Glauber dynamics of the Ising ferromagnet in a field on the sawtooth chain

Every site of the sawtooth chain (each base site has 2 base bonds and 2 slanted bonds; each tip site has 2 slanted bonds) has a spin + or −. A configuration's weight has a factor 3 per base bond with equal spins, 3/2 per slanted bond with equal spins and 3 per +. At rate 1 each site is redrawn given the rest. Bound the generator's least nonzero decay rate Δ, for all large periodic systems whose length is a multiple of 6 cells.

All bounds and ranges are rounded outwards (lower limits down, upper ones up). The percentage width comes from the printed bounds.

Dobrushin's bound. A one-site difference between two coupled copies heals at rate 1. It spreads to a neighbour no faster than its influence, the total variation by which it changes that neighbour's law. So Δ ≥ 1 − Σ influence. Throughout, outside neighbours are treated as independent, even if shared or adjacent, which only adds cases. A site's law, as one neighbour (the partner) changes, with one row for each value of its odds:
other neighbours | odds +:− without the partner | P(+) if the partner is +, − | influence
base site, base bond (largest only):
base +, slanted +− | 9:1 | 27/28, 3/4 | 3/14
base +, slanted −− | 4:1 | 12/13, 4/7 | 32/91
base −, slanted ++ | 9:4 | 27/31, 3/7 | 96/217
base −, slanted +− | 1:1 | 3/4, 1/4 | 1/2
base −, slanted −− | 4:9 | 4/7, 4/31 | 96/217
base site, slanted bond (largest only):
base ++, slanted − | 18:1 | 27/28, 12/13 | 15/364
base +−, slanted + | 9:2 | 27/31, 3/4 | 15/124
base +−, slanted − | 2:1 | 3/4, 4/7 | 5/28
base −−, slanted + | 1:2 | 3/7, 1/4 | 5/28
base −−, slanted − | 2:9 | 1/4, 4/31 | 15/124
tip site, slanted bond:
slanted + | 9:2 | 27/31, 3/4 | 15/124
slanted − | 2:1 | 3/4, 4/7 | 5/28
Here weighting base and tip sites 3:1 multiplies each term by the neighbour's weight over the site's, and 1 − max(2·1/2 + (2/3)·5/28, 6·5/28) is −5/42, so it fails.

Pairs. Minus the generator is a sum H of projectors hₓ = 1 − (conditional average over site x), which commute unless adjacent, so H² ≥ H + Σ{h,h′} over bonds. Also {h,h′} ≥ −c(th + h′/t) for any t > 0, with c the two sites' maximal correlation given the rest. The largest distinct values:
bond | their odds without each other | joint weights | c²
base | 1:1, 1:1 | [[3,1], [1,3]] | 8²/(4·4·4·4) = 1/4
slanted | 2:1, 2:1 | [[12,4], [4,3]] | 20²/(16·7·16·7) = 25/784
So the largest c on each bond equals the largest influence, and this gains nothing on Dobrushin.

The coefficient of h may depend on the other sites, which h leaves alone. An exact check shows {h,h′} + ah + a′h′ ≥ 0 with these a, listed by the site's odds without its partner, for partner +, −:
base site, base bond: 81:4 → 0.32, 0.04; 9:1 → 0.38, 0.11; 9:4 → 0.55, 0.32; 4:1 → 0.6, 0.18; 4:9 → 0.73, 0.31; 1:1 → 0.66, 0.38
base site, slanted bond: 81:2 → 0.1, −0.1; 18:1 → 0.18, −0.18; 9:2 → 0.12, −0.07; 2:1 → 0.14, −0.04; 1:2 → 0.1, 0.03; 2:9 → 0.05, 0.11
tip site, slanted bond: 9:2 → 0.41, 0.23; 2:1 → 0.59, 0.41
Over its bonds, a site's a add up, for example, to 0.04 + 0.55 + 2·0.12 = 0.83 amid base +−, slanted ++ (base); 0.11 + 0.66 − 0.07 + 0.14 = 0.84 amid base +−, slanted +− (base); 0.18 + 0.73 − 2·0.04 = 0.83 amid base +−, slanted −− (base); 2·0.32 + 2·0.1 = 0.84 amid base −−, slanted ++ (base); 2·0.38 + 0.03 + 0.05 = 0.84 amid base −−, slanted +− (base); 0.23 + 0.59 = 0.82 amid slanted +− (tip); 2·0.41 = 0.82 amid slanted −− (tip). The largest possible sum is 0.84, so Δ ≥ 0.16.

Clusters. A semidefinite program shares the products in H² among the bonds and the connected sets of k sites, so that each set's Σb{h,h′} + Σah is ≥ 0 for every boundary. Then Δ ≥ 1 − Σa, summed over the sets that contain a site.
k | shapes | boundary cases | Δ ≥ (each a constant) | Δ ≥ (each a depends on the neighbours) | unknowns in the latter | seconds
2 | 2 | 33 | fails (≈ −0.11) | 0.185 | 28 | 0.03
3 | 4 | 163 | 0.0150 | 0.328 | 122 | 0.2
4 | 5 | 448 | 0.0838 | 0.387 | 230 | 4
Without the positive products of non-neighbours, k = 4 gives 0.242.

Upper bound. Δ ≤ ⟨H²⟩/⟨H⟩ for any test function. Take Σεₓuₓ, with u = 1, −1 on +, − and ε of one sign, of size 4:1 on base and tip sites. With dₓ = hₓuₓ, the ratio is 1 + 2Σ_bonds Re(ε*ε′)⟨dd′⟩/Σ_sites |ε|²⟨d²⟩. Each average lies between its extremes over all boundary conditions of a surrounding patch:
patch | ⟨d²⟩ base | ⟨d²⟩ tip | ⟨dd′⟩ base | ⟨dd′⟩ slanted | Δ ≤
7 sites (0.02 s) | 0.11 to 0.293 | 0.467 to 0.516 | −0.0834 to −0.0187 | −0.0401 to −0.0144 | 0.841
10 sites (0.02 s) | 0.115 to 0.161 | 0.468 to 0.485 | −0.0393 to −0.0195 | −0.0218 to −0.015 | 0.718
14 sites (0.03 s) | 0.116 to 0.125 | 0.468 to 0.472 | −0.0237 to −0.0201 | −0.0165 to −0.0152 | 0.642
20 sites (0.6 s) | 0.1166 to 0.1175 | 0.469 to 0.4693 | −0.0206 to −0.0202 | −0.0154 to −0.0152 | 0.622
Per cell, the last is 1 + (−32·0.0202 − 16·0.0152)/(16·0.1175 + 0.4693). So 0.387 ≤ Δ ≤ 0.622, a width of 38% of the upper bound.